Levels of a spiked oscillator, bounded by its classical partition function

In the continuum in three dimensions, H = −∇² + V(r) (ħ = 1, mass ½), with V(r) = r² + 0.1/√r. Bound the lowest level E for ℓ = 0, 1, 2, 3, 6, 7 and 10, from integrals of the Boltzmann factor e^(−tV). Errors, in brackets, are relative to the kinetic energy.

Bounds are rounded outwards (lower ones down, upper ones up). Errors come from the printed numbers.

Dividing out r^ℓ makes each of these levels a ground state in D = 3 + 2ℓ dimensions. There the classical partition function is Z = cJ/t^(D/2), with J = ∫r^(D−1) e^(−tV) dr and c = 2^(1−D)/Γ(D/2). Golden–Thompson gives e^(−tE) ≤ Z for every t (Symanzik's bound). One can instead bound the kinetic energy by the density's entropy (log-Sobolev), and then use Gibbs' variational principle. That raises the bound to E ≥ (D ln(e/2) − ln Z)/t, which is exact for an oscillator. For comparison, Hardy's inequality gives E ≥ min[V + 0.25(D − 2)²/r²]. From above, ψ = e^(−tV/2) has the energy ⟨V⟩ + 0.25t²⟨V′²⟩, where V′ = 2r − 0.05/r^(3/2). Integrals are enclosed in interval arithmetic, and errors are measured from the middle of a validated node count's interval.

For ℓ = 0, D = 3, c = 1/(2√π) and 3.102138 < E < 3.102139, with a kinetic energy near 1.49.
- Hardy's inequality gives the minimum of V + 0.25/r², at r ≈ 0.72, so E ≥ 1.11 (134%).
- Symanzik, at t = 1.4: J ≈ 0.2291 and ln Z ≈ −3.244, so E ≥ 2.31 (53%).
- Log-Sobolev, at t = 1.01: J ≈ 0.3937656, so tE is at least about 0.920558 + 2.212437, and E ≥ 3.10197 (0.011%).
- The trial state, at t = 1: ⟨V⟩ ≈ 1.62685 and ⟨V′²⟩ ≈ 5.919750, so E ≤ 3.1068 (0.31%).

The log-Sobolev bound in the other sectors:
ℓ | c | t | J | ln Z | lower
1 | 1/(12√π) | 1.004 | 0.60412642 | −3.5712234 | 5.085146 (0.0013%)
2 | 1/(120√π) | 1.003 | 1.5225920 | −4.9499268 | 7.076666 (0.00035%)
3 | 1/(1680√π) | 1.002 | 5.36681403 | −6.32767059 | 9.0712035 (0.00013%)
6 | 1/(17297280√π) | 1.001 | 872.984387 | −10.47400335 | 15.0617339 (0.000019%)
7 | 1/(518918400√π) | 1.0009 | 6559.93019 | −11.85853347 | 17.0596776 (0.000013%)
10 | 1/(28158588057600√π) | 1.0006 | 5592071.143 | −16.011276095 | 23.05505790 (3.9×10⁻⁶%)

The other two lower bounds, the trial state's upper bound, and the true level with its uncertified kinetic energy:
ℓ | Hardy | Symanzik | trial state | E between | ⟨T⟩
1 | 3.09 (80%) | 3.76 (53%) | 5.08539 (0.0085%) | 5.0851778 and 5.0851779 | 2.49
2 | 5.07 (57%) | 5.23 (53%) | 7.076735 (0.0016%) | 7.0766781 and 7.0766782 | 3.49
3 | 7.07 (45%) | 6.69 (53%) | 9.071234 (0.00055%) | 9.07120915 and 9.07120916 | 4.49
6 | 13.06 (27%) | 11.09 (53%) | 15.0617404 (0.000068%) | 15.06173530 and 15.06173531 | 7.49
7 | 15.06 (24%) | 12.56 (53%) | 17.0596824 (0.000044%) | 17.05967869 and 17.05967870 | 8.49
10 | 21.0 (18%) | 16.9 (54%) | 23.0550599 (0.000013%) | 23.0550583 and 23.0550584 | 11.5

Hardy beats Symanzik for ℓ = 3, 6, 7 and 10, but never beats log-Sobolev here.